Which solvable potential comes closest to the Cornell potential for charmonium?

In the continuum in three dimensions, H = −0.625∇² + V(r), in GeV and GeV⁻¹, for two quarks of mass 1.6, with V(r) = −0.25/r + 0.2r. With n radial nodes, bound the levels (n = 0, ℓ = 3), (n = 1, ℓ = 2), (n = 2, ℓ = 1) and (n = 0, ℓ = 4) by pointwise comparison with solvable potentials. Errors, in brackets, are relative to the kinetic energy.

Bounds are rounded outwards (lower ones down, upper ones up). Errors and the gap come from the printed numbers.

Let U be V plus the centrifugal term. If U − W ≥ c everywhere, min–max puts each level above c plus W's level, and U − W ≤ c puts it below. Each c is proved in interval arithmetic, for rounded parameters. Only some of the forms tried are listed. On each side the last is the best, leaving aside any that barely improves on a simpler one. Errors are measured from the middle of the node count's interval.

For n = 0, ℓ = 3, U = −0.25/r + 0.2r + 7.5/r², and a validated node count gives 1.42186 < E < 1.42187, with a kinetic energy near 0.511.
- The Coulomb form, W = 0.625[s(s − 1)/r² − b/r], has the level 0.625[−b²/(2n + 2s)²]. With s = 4 and b = 7.05: W = 7.5/r² − 4.40625/r and U − W ≥ 1.8234, tightest at r ≈ 4.6. Adding 0.625[−(7.05/8)²] ≈ −0.4854 gives E ≥ 1.338 (16%).
- The Pöschl–Teller form, W = 0.625[α²s(s − 1)/sinh²(αr) − α²b(b + 1) sech²(αr)], has the level 0.625[−α²(b − s − 2n)²] if b > s + 2n. With α = 0.11, s = 3.69 and b = 16.9: W = 0.07506613125/sinh²(0.11r) − 2.287731875 sech²(0.11r) and U − W ≥ 2.7382, tightest at r ≈ 3.5. Adding 0.625[−(0.11·13.21)²] ≈ −1.31969 gives E ≥ 1.4185 (0.66%).
- From below, the search found no gain from moving s away from 4 in the Coulomb form.
- The oscillator form, W = 0.625[s(s − 1)/r² + b²r²], has the level 0.625[b(4n + 2s + 1)]. With s = 4 and b = 0.184: W = 7.5/r² + 0.02116r² and U − W ≤ 0.4211, tightest at r ≈ 5.0. Adding 0.625[0.184·9] ≈ 1.0350 gives E ≤ 1.457 (6.9%).
- The trigonometric Rosen–Morse form, W = 0.625[s(s − 1)α²/sin²(αr) − bα cot(αr)], has the level 0.625[−b²/(2n + 2s)² + α²(n + s)²] inside a wall at π/α. With α = 0.21, s = 5.02 and b = 7.27: W = 0.556222275/sin²(0.21r) − 0.9541875 cot(0.21r) and U − W ≤ 1.05959, tightest at r ≈ 3.5 and 5.9. Adding 0.625[1.0542² − (7.27/10.04)²] ≈ 0.36688 gives E ≤ 1.4265 (0.91%).
- From above, the search found no gain from moving s away from 4 in the oscillator form.
The gap is 1.6%. This is how far the two best curves lie from U:
r | 2.5 | 3.5 | 4.8 | 6.1 | 7.6
probability inside r | 2% | 14% | 51% | 85% | 98%
Pöschl–Teller, below | 0.01692 | 0.00001 | 0.00181 | 0.00168 | 0.01161
trigonometric Rosen–Morse, above | 0.02636 | 0.00012 | 0.00179 | 0.00017 | 0.02327

For n = 1, ℓ = 2, U = −0.25/r + 0.2r + 3.75/r², and a validated node count gives 1.58899 < E < 1.58900, with a kinetic energy near 0.568.
- Coulomb, with s = 3 and b = 7.02: W = 3.75/r² − 4.3875/r and U − W ≥ 1.8193, tightest at r ≈ 4.6. Adding 0.625[−(7.02/8)²] ≈ −0.4813 gives E ≥ 1.338 (44%).
- Pöschl–Teller, with α = 0.12, s = 2.76 and b = 15.3: W = 0.0437184/sinh²(0.12r) − 2.24451 sech²(0.12r) and U − W ≥ 2.57957, tightest at r ≈ 6.6. Adding 0.625[−(0.12·10.54)²] ≈ −0.99982 gives E ≥ 1.5797 (1.6%).
- Oscillator, with s = 3 and b = 0.171: W = 3.75/r² + 0.018275625r² and U − W ≤ 0.5024, tightest at r ≈ 5.7. Adding 0.625[0.171·11] ≈ 1.17563 gives E ≤ 1.679 (16%).
- Trigonometric Rosen–Morse, with α = 0.22, s = 3.95 and b = 6.26: W = 0.352488125/sin²(0.22r) − 0.86075 cot(0.22r) and U − W ≤ 1.1146, tightest at r ≈ 2.4 and 6.9. Adding 0.625[1.089² − (6.26/9.9)²] ≈ 0.4913 gives E ≤ 1.606 (3.0%).

For n = 2, ℓ = 1, U = −0.25/r + 0.2r + 1.25/r², and a validated node count gives 1.7540 < E < 1.7541, with a kinetic energy near 0.626.
- Coulomb, with s = 2 and b = 7.04: W = 1.25/r² − 4.4/r and U − W ≥ 1.822, tightest at r ≈ 4.6. Adding 0.625[−(7.04/8)²] ≈ −0.4840 gives E ≥ 1.338 (66%).
- Pöschl–Teller, with α = 0.12, s = 1.77 and b = 15.9: W = 0.0122661/sinh²(0.12r) − 2.41839 sech²(0.12r) and U − W ≥ 2.6547, tightest at r ≈ 1.6 and 7.5. Adding 0.625[−(0.12·10.13)²] ≈ −0.9236 gives E ≥ 1.731 (3.7%).
- Oscillator, with s = 2 and b = 0.162: W = 1.25/r² + 0.0164025r² and U − W ≤ 0.5694, tightest at r ≈ 6.3. Adding 0.625[0.162·13] ≈ 1.3163 gives E ≤ 1.886 (21%).
- Trigonometric Rosen–Morse, with α = 0.23, s = 2.93 and b = 5.28: W = 0.18696513125/sin²(0.23r) − 0.759 cot(0.23r) and U − W ≤ 1.18, tightest at r ≈ 1.7 and 7.7. Adding 0.625[1.1339² − (5.28/9.86)²] ≈ 0.6244 gives E ≤ 1.805 (8.1%).

For n = 0, ℓ = 4, U = −0.25/r + 0.2r + 12.5/r², and a validated node count gives 1.64710 < E < 1.64711, with a kinetic energy near 0.581.
- Coulomb, with s = 5 and b = 9.38: W = 12.5/r² − 5.8625/r and U − W ≥ 2.1189, tightest at r ≈ 5.3. Adding 0.625[−(9.38/10)²] ≈ −0.549903 gives E ≥ 1.568 (14%).
- Pöschl–Teller, with α = 0.096, s = 4.66 and b = 20.8: W = 0.098240256/sinh²(0.096r) − 2.6118144 sech²(0.096r) and U − W ≥ 3.14579, tightest at r ≈ 4.2 and 6.8. Adding 0.625[−(0.096·16.14)²] ≈ −1.50048 gives E ≥ 1.6453 (0.31%).
- Oscillator, with s = 5 and b = 0.171: W = 12.5/r² + 0.018275625r² and U − W ≤ 0.5024, tightest at r ≈ 5.7. Adding 0.625[0.171·11] ≈ 1.17563 gives E ≤ 1.679 (5.5%).
- Trigonometric Rosen–Morse, with α = 0.18, s = 6.28 and b = 9.81: W = 0.6714576/sin²(0.18r) − 1.103625 cot(0.18r) and U − W ≤ 1.23326, tightest at r ≈ 4.1 and 6.8. Adding 0.625[1.1304² − (9.81/12.56)²] ≈ 0.41735 gives E ≤ 1.6507 (0.62%).

By these comparisons, the step from (n = 0, ℓ = 3) up to (n = 1, ℓ = 2) is between 0.153 and 0.188, which proves their order.